Weighted cluster bounds for the two-orbital Kanamori model on the checkerboard lattice at n = 2

Spin-½ electrons move on an infinite two-dimensional lattice with sites A and B in each cell. Each site i also has a second orbital, labelled i′. Each cell's bonds, with the far end's cell offset in brackets, are of two types:
  α (sides): A–B, A–B(1,0), B–A(0,1), A–B(1,−1), with t = 1, t′ = 1
  β (diagonals): A–A(1,0), B–B(0,1), with t = 0.25, t′ = 0.25
Each site has six bonds.

  H = Σ_bonds [−t T_ij − t′ T_i′j′] + Σ_sites [U d_i + U₂ d_i′ + U′ n_i n_i′ − J_H(2 S_i·S_i′ + (1/2) n_i n_i′ − P_ii′)],

with T_ij = Σ_σ (c†_iσ c_jσ + h.c.), n_i = n_i↑ + n_i↓, d_i = n_i↑ n_i↓, S_i the spin at i and P_ij = c†_i↑ c†_i↓ c_j↓ c_j↑ + h.c. Here U = 8, U₂ = 8, U′ = 6.4 and J_H = 0.8. There are n = 2 electrons per site, or 4 per cell, and e is the ground-state energy per site. How well do clusters of 2 to 4 sites bound e from below?

Bounds are rounded outwards (lower ones down, upper ones up), and levels are rounded down unless marked “about”. Unless stated otherwise, gaps and percentages come from the printed numbers.

Single bonds. Sharing each site's terms equally among its bonds writes H − μ Σ (n_i + n_i′), with μ = 7, as a sum of two-site operators h.
  α, 4 per cell: h = −(T_12 + T_1′2′) + (4/3)(d_1 + d_1′ + d_2 + d_2′) + (n_1 n_1′ + n_2 n_2′) − (4/15)(S_1·S_1′ + S_2·S_2′) + (2/15)(P_11′ + P_22′) − (7/6)(n_1 + n_1′ + n_2 + n_2′). With N = 0 to 8 electrons the lowest levels are 0, −13/6, −28/15 − (1/15)√949 ≥ −3.9204, −5.0179, −5.6520, −4.0179, 2/15 − (1/15)√949 ≥ −1.9204, 5/6 and 4.
  β, 2 per cell: h = −0.25(T_12 + T_1′2′) + (4/3)(d_1 + d_1′ + d_2 + d_2′) + (n_1 n_1′ + n_2 n_2′) − (4/15)(S_1·S_1′ + S_2·S_2′) + (2/15)(P_11′ + P_22′) − (7/6)(n_1 + n_1′ + n_2 + n_2′). The levels are 0, −17/12, −28/15 − (1/30)√421 ≥ −2.5507, −2.9965, −3.0869, −1.9965, 2/15 − (1/30)√421 ≥ −0.5507, 19/12 and 4.
A cell has ⟨Σ (n_i + n_i′)⟩ = 4, so e ≥ [4 × (−5.652) + 2 × (−3.0869) + 7 × 4]/2 = −0.3909.

Upper bounds come from trial states. Uncorrelated sites, filled at random so as to minimize just the on-site terms, have energy 5.6. A Hartree–Fock state (local spins up to 0.45 per orbital, hardly any net spin) gives e ≤ 4.7421. Separate strips holding 2/3 of the bonds, in matrix-product states of bond dimension 50, give e ≤ 4.8850. A gap is the distance from a lower bound to 4.7421, relative to the energy 5.6 − 4.7421 = 0.8579 gained over the uncorrelated sites.

Anderson's clusters. Averaging a ground state over the lattice's symmetries keeps its energy and gives equivalent terms equal means. All sites are equivalent. So if a cluster operator h has the same total coefficient, for each type of term, as one cell of H − μ Σ (n_i + n_i′), then 2e − 4μ = ⟨h⟩, which is at least the lowest level λ of h over all sectors of particle number and Sᶻ. Each bound has its own best μ, and a cluster's means refer to a mixture of the lowest states of h with the right density. The table gives the lower bound on e when each total is shared equally, and when the shares are optimized. Sites are named by position, so B10 is site B of cell (1,0).
row | sites | shape | bonds | largest sector | equal weights | optimized | gap | seconds
(a) | A01 B10 A11 | triangle | 2α 1β | 400 | 2.5314 | 2.8523 | 220% | 0.4
(b) | A01 B10 A11 B11 | complete graph | 4α 2β | 4900 | 3.6467 | 3.6467 | 128% | 2

Number the sites as listed, from 1. Row (a) has bonds α 12 23, β 13. In its certificate, at μ = 10.72, h is the sum over rows of the coefficient times the average of the operators.
operators | equal share | mean at equal shares (uncertified) | optimized coefficient, rounded
d_i, total 16:
  d_1, d_3 | 2/3 | 0.11 | 2.85
  d_2 | 1/3 | 0.15 | 13.15
d_i′, total 16:
  d_1′, d_3′ | 2/3 | 0.11 | 2.84
  d_2′ | 1/3 | 0.15 | 13.16
n_i n_i′, total 12:
  n_1 n_1′, n_3 n_3′ | 2/3 | 0.97 | 2.99
  n_2 n_2′ | 1/3 | 0.87 | 9.01
S_i·S_i′, total −3.2:
  S_1·S_1′, S_3·S_3′ | 2/3 | 0.13 | 0.16
  S_2·S_2′ | 1/3 | 0.05 | −3.36
P_ii′, total 1.6:
  P_11′, P_33′ | 2/3 | −0.02 | −0.03
  P_22′ | 1/3 | −0.02 | 1.63
n_i, total −21.44:
  n_1, n_3 | 2/3 | 1.01 | −5.06
  n_2 | 1/3 | 0.98 | −16.38
n_i′, total −21.44:
  n_1′, n_3′ | 2/3 | 1.01 | −5.05
  n_2′ | 1/3 | 0.98 | −16.39
The terms that leave no choice add −4(T_12 + T_23)/2 − 4(T_1′2′ + T_2′3′)/2 − 0.5 T_13 − 0.5 T_1′3′.
With 0, 1, 2, … electrons the lowest levels are about 0.00, −16.96, −26.95, −31.68, −36.03, −36.97, −37.178, −36.64, −35.44, −32.61, −29.51, −21.12, −5.76. The proved minimum gives e ≥ [−37.1781 + 10.72 × 4]/2 ≥ 2.8509. A separate certificate, not shown, has less rounded coefficients, and its own minimum over all particle numbers gives 2.8523. Equal weights let ⟨n_1 n_1′⟩ exceed ⟨n_2 n_2′⟩ by 0.10, and the optimum brings both to about 0.91.

Reweighting (a) gains 0.3209, or 15% of its gap at equal weights. By the unrounded bounds of separate runs, reweighting only S_i·S_i′ gives 24% of that gain, only d_i with d_i′ gives 10%, only n_i n_i′ gives 4%, only n_i with n_i′ gives 2% and only P_ii′ gives under 1%. Reweighting all but S_i·S_i′ gives 87%, all but d_i with d_i′ gives 32%, all but n_i n_i′ gives 70%, all but n_i with n_i′ gives 57% and all but P_ii′ gives 95%.

The gap 1.8898 of (a) splits among the terms of H by the difference of their uncertified means:
term | coefficient per site | mean in the bound | in the best trial state | part of the gap
T_ij on α bonds | −2 | 1.1859 | 0.4053 | 1.5612
T_i′j′ on α bonds | −2 | 1.1859 | 0.4053 | 1.5612
d_i | 8 | 0.1407 | 0.0435 | −0.7776
d_i′ | 8 | 0.1407 | 0.0435 | −0.7776
n_i n_i′ | 6 | 0.9148 | 1.0000 | 0.5112
S_i·S_i′ | −1.6 | 0.0737 | 0.2065 | −0.2125
Three smaller terms, not listed, make up 0.0238. These approximate parts add up to 1.8897.

Result: 3.6467 ≤ e ≤ 4.7421, a gap of 128%. The lower bound comes from row (b), by a separate certificate that is not shown.